Proving Temple's hypothesis for ¹Σg⁺, ³Σu⁺ and ¹Σu⁺ in He₃H₂⁶⁺ (line, R = 1.5 bohr)

Two electrons move in the continuum around fixed nuclei: H(1), He(1), He(2), He(3) and H(2) lie on a line in that order, with spacing R, where R = 1.5. In atomic units Ĥ = h₁ + h₂ + 1/r₁₂, with h = −∇²/2 − 1/r_H(1) − 2/r_He(1) − 2/r_He(2) − 2/r_He(3) − 1/r_H(2). Energies omit the nuclear repulsion, 2·2/1.5 + 2·4/1.5 + 2·2/3 + 4/3 + 2·2/4.5 + 1/6 ≈ 11.722. The point group is D∞h, of whose rotations about the z axis only multiples of 45° are used to sort the states. In each of the sectors ¹Σg⁺ (totally symmetric), ³Σu⁺ (transforming like z) and ¹Σu⁺, the levels are E₀ ≤ E₁ ≤ …, with each multiplet counted once. How much repulsion must a bound on E₁ keep for Temple's inequality to bound E₀?

Bounds are rounded outwards (lower ones and ρ down, upper ones up). Gaps and widths come from the printed numbers, and the gaps are rounded up.

For a normalized ψ of K symmetrized correlated Gaussians, λ = ⟨Ĥ⟩ is an upper bound and r = (Ĥ − λ)ψ is the residual. If λ < ρ ≤ E₁, then (Ĥ − E₀)(Ĥ − ρ) ≥ 0, which gives Temple's E₀ ≥ λ − ‖r‖²/(ρ − λ). Even with half its kinetic energy, h is certified to stay above −8.7. So with T the electrons' kinetic energy and any s > 0, Ĥ + c ≥ (T + s)/2 for c = 17.4 + s/2. Dividing the product by Ĥ + c discounts the residual's short wavelengths, and gives the weighted bound E₀ ≥ λ − μ(ρ + c)/(ρ − λ) for a certified μ ≥ 2⟨r|(T + s)⁻¹|r⟩. Both norms are rounded up far enough to cover the rounding of λ.

The states of h below −1.59 are counted by the eigenvalues above 1 of its Birman–Schwinger kernel. Expanding that in 1925 Sturmians, with a bound on the rest, shows that eigenvalue number 24 is at most 0.98, so there are only 23: 5×σg + 4×σu + 3×πu + 2×πg + δg + δu. Gaussian orbitals |i⟩ approximate those, and 2×σg + 2×σu + πg more, marked °, allow for correlation. Bounds on their residuals prove h ≥ Σ eᵢ|i⟩⟨i| − 1.59(1 − P), where P projects on all 29. These are the main ones used below, with their radius about the centre of charge, their mean inverse distance from each kind of centre (which shows where they sit) and their e:

orbital | √⟨r²⟩ | ⟨1/r_H(1)⟩ | ⟨1/r_He(1)⟩ | ⟨1/r_He(2)⟩ | e
1σg | 1.04 | 0.36 | 0.83 | 1.70 | −5.498
1σu | 1.63 | 0.44 | 1.22 | 0.70 | −4.861
2σg | 1.62 | 0.45 | 1.09 | 1.16 | −4.348
2σu | 2.7 | 0.69 | 0.55 | 0.51 | −2.896
3σg | 2.9 | 0.70 | 0.57 | 0.43 | −2.689
4σg | 2.2 | 0.34 | 0.47 | 0.73 | −2.573
3σu | 2.5 | 0.35 | 0.62 | 0.51 | −2.177
4σu | 3.1 | 0.48 | 0.48 | 0.54 | −1.794
5σu° | 3.0 | 0.61 | 0.90 | 0.51 | −1.314
6σu° | 2.6 | 0.51 | 0.61 | 0.71 | −0.600

Without repulsion a configuration has its bare energy, the sum of its e. A state with an electron outside P is only known to lie above −5.498 − 1.59 = −7.088, a ceiling on every bound from these orbitals. Bazley's projection restores part of the repulsion: by Cauchy–Schwarz, 1/r₁₂ is at least the operator that is (Q r₁₂ Q)⁻¹ on a set Q of configurations and 0 elsewhere, so that replacement lowers every level. A bound is set either by an eigenvalue of the matrix inside Q or by something left outside. Q starts from the lowest two configurations. Each later step adds the lowest one outside if that holds the bound down, and otherwise the one that gains most at that step. The first few give a certificate: with their bare energies D on a diagonal and a rounded matrix M ≥ Q r₁₂ Q, completing squares in D + M⁻¹ − x leaves as many negative ones as there are eigenvalues below x. That is done with the exact M⁻¹ and shown rounded, without terms under 0.0005, and rounding M and x can leave it a little below the table's row for the same configurations. The conclusions use each table's last row, and not these short certificates. Each table also shows how far below λ the two bounds on E₀ fall with that ρ, rounded up.

¹Σg⁺ has 7·8/2 (σg⊗σg) + 6·7/2 (σu⊗σu) + 3·4/2 (πu⊗πu) + 3·4/2 (πg⊗πg) + 1·2/2 (δg⊗δg) + 1·2/2 (δu⊗δu) = 63 configurations. With K = 256 (50 s), λ = −10.1109778, ‖r‖² = 0.113, s = 5, c = 19.9 and μ = 4.58×10⁻⁶.

added to Q | its bare energy | ρ set by | ρ | ρ − λ | Temple gap | weighted gap
nothing |  | 1σg 2σg | −9.846 | 0.2649778 | 0.427 | 0.0001738
(1σg)² | −5.498 − 5.498 = −10.996 | 1σg 2σg | −9.846 | 0.2649778 | 0.427 | 0.0001738
1σg 2σg | −5.498 − 4.348 = −9.846 | (1σu)² | −9.722 | 0.3889778 | 0.291 | 0.0001199
(1σu)² | −4.861 − 4.861 = −9.722 | Q's matrix | −9.294 | 0.8169778 | 0.139 | 0.0000595
(2σg)² | −4.348 − 4.348 = −8.696 | Q's matrix | −9.260 | 0.8509778 | 0.133 | 0.0000573
1σu 2σu | −4.861 − 2.896 = −7.757 | Q's matrix | −9.252 | 0.8589778 | 0.132 | 0.0000568
1σg 4σg | −5.498 − 2.573 = −8.071 | Q's matrix | −9.245 | 0.8659778 | 0.131 | 0.0000564
all 63 |  | Q's matrix | −9.212 | 0.8989778 | 0.126 | 0.0000545

Dropping the repulsion already gives ρ > λ. For the first three, with x = −9.295:

rows of M | rows of M⁻¹, to four decimals | diagonal of D + M⁻¹ − x
1.318  −0.429  0.373 | 0.8448  0.1832  −0.0932 | −0.8562
−0.429  1.620  −0.703 | 0.1832  0.7683  0.2361 | 0.2173
0.373  −0.703  1.998 | −0.0932  0.2361  0.6010 | 0.1740

The quadratic form is about −0.856(v₁ − 0.214v₂ + 0.109v₃)² + 0.256(v₂ + 0.843v₃)² + 0.0020v₃². Outside Q nothing is below (2σg)² at −8.696, so E₁ ≥ −9.295, against the table's −9.294.

³Σu⁺ has 7·6 (σg⊗σu) + 3·3 (πu⊗πg) + 1·1 (δg⊗δu) = 52 configurations. With K = 256 (57 s), λ = −9.8428981, ‖r‖² = 0.104, s = 5, c = 19.9 and μ = 2.86×10⁻⁶.

added to Q | its bare energy | ρ set by | ρ | ρ − λ | Temple gap | weighted gap
nothing |  | 1σu 2σg | −9.209 | 0.6338981 | 0.165 | 0.0000483
1σg 1σu | −5.498 − 4.861 = −10.359 | 1σu 2σg | −9.209 | 0.6338981 | 0.165 | 0.0000483
1σu 2σg | −4.861 − 4.348 = −9.209 | Q's matrix | −8.795 | 1.0478981 | 0.0993 | 0.0000304
2σg 2σu | −4.348 − 2.896 = −7.244 | Q's matrix | −8.775 | 1.0678981 | 0.0974 | 0.0000298
2σg 4σu | −4.348 − 1.794 = −6.142 | Q's matrix | −8.768 | 1.0748981 | 0.0968 | 0.0000297
2σg 6σu° | −4.348 − 0.600 = −4.948 | Q's matrix | −8.765 | 1.0778981 | 0.0965 | 0.0000296
2σg 3σu | −4.348 − 2.177 = −6.525 | Q's matrix | −8.763 | 1.0798981 | 0.0964 | 0.0000295
all 52 |  | Q's matrix | −8.753 | 1.0898981 | 0.0955 | 0.0000293

Dropping the repulsion already gives ρ > λ. For the first three, with x = −8.777:

rows of M | rows of M⁻¹, to four decimals | diagonal of D + M⁻¹ − x
2.15  −0.65  −0.10 | 0.5068  0.1314  0.0430 | −1.0752
−0.65  2.70  −0.59 | 0.1314  0.4212  0.0878 | −0.0108
−0.10  −0.59  2.98 | 0.0430  0.0878  0.3544 | 1.8874

The quadratic form is about 1.887(v₃ + 0.023v₁ + 0.047v₂)² − 1.076(v₁ − 0.120v₂)² + 0.0007v₂². Outside Q nothing is below 1σg 2σu at −8.394, so E₁ ≥ −8.777, against the table's −8.775.

¹Σu⁺ has 7·6 (σg⊗σu) + 3·3 (πu⊗πg) + 1·1 (δg⊗δu) = 52 configurations. With K = 256 (58 s), λ = −9.5269349, ‖r‖² = 0.126, s = 5, c = 19.9 and μ = 5.06×10⁻⁶.

added to Q | its bare energy | ρ set by | ρ | ρ − λ | Temple gap | weighted gap
nothing |  | 1σu 2σg | −9.209 | 0.3179349 | 0.397 | 0.0001702
1σg 1σu | −5.498 − 4.861 = −10.359 | 1σu 2σg | −9.209 | 0.3179349 | 0.397 | 0.0001702
1σu 2σg | −4.861 − 4.348 = −9.209 | 1σg 2σu | −8.394 | 1.1329349 | 0.112 | 0.0000514
1σg 2σu | −5.498 − 2.896 = −8.394 | Q's matrix | −8.363 | 1.1639349 | 0.109 | 0.0000502
1σu 3σg | −4.861 − 2.689 = −7.550 | Q's matrix | −8.344 | 1.1829349 | 0.107 | 0.0000495
2σg 3σu | −4.348 − 2.177 = −6.525 | Q's matrix | −8.327 | 1.1999349 | 0.106 | 0.0000489
2σg 5σu° | −4.348 − 1.314 = −5.662 | Q's matrix | −8.319 | 1.2079349 | 0.105 | 0.0000486
all 52 |  | Q's matrix | −8.270 | 1.2569349 | 0.101 | 0.0000469

Dropping the repulsion already gives ρ > λ. For the first three, with x = −8.364:

rows of M | rows of M⁻¹, to four decimals | diagonal of D + M⁻¹ − x
1.397  −0.348  −0.377 | 0.7875  0.1879  0.0921 | −1.2075
−0.348  1.317  0.289 | 0.1879  0.8229  −0.0634 | −0.0221
−0.377  0.289  2.635 | 0.0921  −0.0634  0.3996 | 0.3696

The quadratic form is about −1.208(v₁ − 0.156v₂ − 0.076v₃)² + 0.377(v₃ − 0.130v₂)² + 0.0007v₂². Outside Q nothing is below 1σg 3σu at −7.675, so E₁ ≥ −8.364, against the table's −8.363.

Below, E₀ is enclosed by λ and the smallest gap. Separate Ritz calculations bound E₁ from above. The width of E₀'s enclosure is given relative to the ionization energy (the ion's ground energy, from a separate trial function, less this level's upper bound: −5.495 + 10.110 = 4.615 for ¹Σg⁺, −5.495 + 9.842 = 4.347 for ³Σu⁺, −5.495 + 9.526 = 4.031 for ¹Σu⁺).

sector | leading configurations of E₀ → E₁ (uncertified) | E₀ | width | E₁ | E₁ − E₀
¹Σg⁺ | (1σg)² (88%) → (1σu)² (55%) | [−10.1110323, −10.1109778] | 0.0012% | [−9.212, −9.165] | [0.898, 0.947]
³Σu⁺ | 1σg 1σu (97%) → 1σu 2σg (97%) | [−9.8429274, −9.8428981] | 0.00067% | [−8.753, −8.737] | [1.089, 1.106]
¹Σu⁺ | 1σg 1σu (94%) → 1σu 2σg (87%) | [−9.5269818, −9.5269349] | 0.0012% | [−8.27, −8.148] | [1.256, 1.379]

The lowest triplet is ³Σu⁺, as the same methods give ³Σg⁺ ≥ −9.264, ³Πu ≥ −8.062, ³Πg ≥ −7.636 and at least −7.167 in every other sector.